Exactly solvable pieces for the spin-1/2 Heisenberg model on the pendant-spin star lattice, J = (1, 1, 1)

Spins 1/2 sit on the infinite star lattice with one extra site hanging from every site. Its 2D cell has twelve sites (A1 to A6, B1 to B6), and A6(0,−1) is A6 shifted by (0,−1) cells. Each cell's 15 bonds form three symmetry classes:
class 1, J₁ = 1: A1–A2, A1–A4, A2–A4, A3–A5, A3–A6, A5–A6 (making triangles)
class 2, J₂ = 1: A1–A6(0,−1), A2–A3, A4–A5(−1,0) (making dimers)
class 3, J₃ = 1: A1–B3, A2–B1, A3–B2, A4–B4, A5–B5, A6–B6 (to the pendant sites, making dimers)
H = Σ J Sᵢ·Sⱼ counts each bond once, with ħ = 1. Bound the ground-state energy per site, e.

Decimal bounds are rounded outwards (lower ones down, upper ones up). Gaps and percentages come from the printed numbers.

Let cₖ be the mean of ⟨S·S⟩ over class k. The classes have 1/2, 1/4 and 1/2 bonds per site, so e = (1/2)c₁ + (1/4)c₂ + (1/2)c₃. An operator inequality on a small piece, averaged over its symmetry copies, constrains c₁, c₂ and c₃ in any state. Minimizing e under such constraints gives a lower bound. A piece's sites are numbered as listed, and a sum of spins shares its letter with its quantum number.

Single bonds allow −3/4 ≤ c₁, c₂, c₃ ≤ 1/4, so e ≥ −15/16, with the optimum c = (−3/4, −3/4, −3/4).

Stars.
(a) On the two-arm star {A1, B3, A6(0,−1)}, K = S₂+S₃ and T = S₁+K give S₁·K = (1/2)T(T+1) − (1/2)K(K+1) − 3/8, with minimum −1 at (K, T) = (1, 1/2) (next 0 at (0, 1/2), then 1/2 at (1, 3/2)). Its bonds 1–3 (class 2) and 1–2 (class 3) give c₂ + c₃ ≥ −1, which the last optimum's −3/2 violates.
(b) On the three-arm star {A1, A2, A4, B3}, K = S₂+S₃+S₄ and T = S₁+K give S₁·K = (1/2)T(T+1) − (1/2)K(K+1) − 3/8, with minimum −5/4 at (K, T) = (3/2, 1) (next −3/4 at (1/2, 0), then 1/4 at (1/2, 1)). Its bonds 1–2, 1–3 (class 1) and 1–4 (class 3) give 2c₁ + c₃ ≥ −5/4, which the last optimum's −9/4 violates.
By (a) and (b), e = (1/4)(c₂ + c₃) + (1/4)(2c₁ + c₃) ≥ −1/4 − 5/16 = −9/16, now at c = (−1/4, −1/4, −3/4).

Simplices.
(c) On the triangle {A1, A2, A4}, T = S₁+S₂+S₃ gives S₁·S₂ + S₁·S₃ + S₂·S₃ = (1/2)T(T+1) − 9/8, with minimum −3/4 at T = 1/2 (next 3/4 at 3/2). Its three bonds of class 1 give 3c₁ ≥ −3/4, which the last optimum's −3/4 just meets.
They gain nothing, as c = (−1/4, −1/4, −3/4) still satisfies the one inequality kept for these pieces.

Pieces with weighted inner bonds.
(d) On the tailed triangle {A1, B3, A2, A4}, K = S₃+S₄, L = S₂+K and T = S₁+L give 2S₁·L + S₃·S₄ = T(T+1) − L(L+1) + (1/2)K(K+1) − 3/2, with minimum −9/4 at (K, L, T) = (0, 1/2, 0) and (1, 3/2, 1) (next −5/4 at (1, 1/2, 0)). Its bonds 1–3, 1–4, 3–4 (class 1) and 1–2 (class 3), counted with their weights, give 5c₁ + 2c₃ ≥ −9/4, which the last optimum's −11/4 violates.
By c₃ ≥ −3/4, (a) and (d), e = (1/20)c₃ + (1/4)(c₂ + c₃) + (1/10)(5c₁ + 2c₃) ≥ −3/80 − 1/4 − 9/40 = −41/80, now at c = (−3/20, −1/4, −3/4).

Trial states give upper bounds.
Point the spins in a plane, with A1 at 0°, A2 at 120°, A3 at 300°, A4 at 240°, A5 at 60°, A6 at 180°, B1 at 300°, B2 at 120°, B3 at 180°, B4 at 60°, B5 at 240°, B6 at 0° in every cell. Then c₁ = (1/4)cos 120°, c₂ = (1/4)cos 180° and c₃ = (1/4)cos 180°, so e ≤ −1/4 = −0.25.
Put A3, A4, A6, B1, B3 and B5 down and A1, A2, A5, B2, B4 and B6 up in every cell. Then 4 of 6, 3 of 3 and 6 of 6 bonds are antiparallel, so c = (−1/12, −1/4, −1/4) and e ≤ −11/48 < −0.2291.
On each antiparallel bond, with i up and j down, now apply exp(−2iθ SˣᵢSʸⱼ), and write s = sin θ, u = cos θ. These gates commute, and a partner of spin S shortens a site's mean spin by u^(2S). Summing 2S over a site's partners gives m = 3 (A1, A2, A3, A6), 4 (A4, A5) and 1 (B1, B2, B3, B4, B5, B6). With g = uᵐ⁻¹, a gated bond's ⟨S·S⟩ is multiplied by gᵢgⱼ + s(gᵢ + gⱼ), and any other's by u^(2S) for each partner that its ends don't share:
  c₁ = (1/12)u⁴ − (1/6)u⁵ − (1/6)su² − (1/6)su³
  c₂ = −(1/6)u⁴ − (1/12)u⁶ − (1/3)su² − (1/6)su³
  c₃ = −(1/6)u² − (1/12)u³ − (1/4)s − (1/6)su² − (1/12)su³
At s = 0.42, c ≈ (−0.1560, −0.3272, −0.3884) and e ≤ −0.3540.
Or isolate the bonds {A1, B3}, {A2, B1}, {A3, B2}, {A4, B4}, {A5, B5} and {A6, B6}, repeated in every cell. Rotation-averaged ground states make all other bonds vanish. So e ≤ (−6 × 3/4)/12 = −3/8 = −0.375.

Each row keeps the pieces above it, except in the last column. Gaps run from the exact fractions above to the −3/8 of the product of pieces, relative to its magnitude.
pieces added | inequalities kept for these pieces (the strongest for each left side) | e ≥ | gap | e ≥ from these and single bonds
single bonds | 6 | −0.9375 | 150% | −0.9375
stars | 8 | −0.5625 | 50% | −0.5625
simplices | 1 | −0.5625 | 50% | −0.6875
pieces with weighted inner bonds | 7 | −0.5125 | 37% | −0.5375
The last column also rests on:
  5c₁ + 2c₂ + 2c₃ ≥ −11/4, from weights 2 (1–2, 1–3, 1–4, 1–5) and 1 (4–5) on the 5-site piece {A1, B3, A6(0,−1), A2, A4}
  for simplices, e = (1/4)c₂ + (1/2)c₃ + (1/6)(3c₁) ≥ −3/16 − 3/8 − 1/8 = −11/16
  for pieces with weighted inner bonds, e = (1/20)c₂ + (3/10)c₃ + (1/10)(5c₁ + 2c₂ + 2c₃) ≥ −3/80 − 9/40 − 11/40 = −43/80
Of the inequalities kept in all rows together, eleven aren't printed above, as no bound in the table needs them.

So −0.5125 ≤ e ≤ −0.3750. The product of pieces, with c = (0, 0, −3/4), leaves slack 0 in c₃ ≥ −3/4, 1/4 in (a) and 3/4 in (d). Multiplied by 1/20, 1/4 and 1/10, that is 0%, 45% and 55% of the gap of 11/80. With e ≤ −3/8, single bonds and the lettered inequalities force −0.250 ≤ c₁ ≤ 0.125; c₃ ≤ −0.125.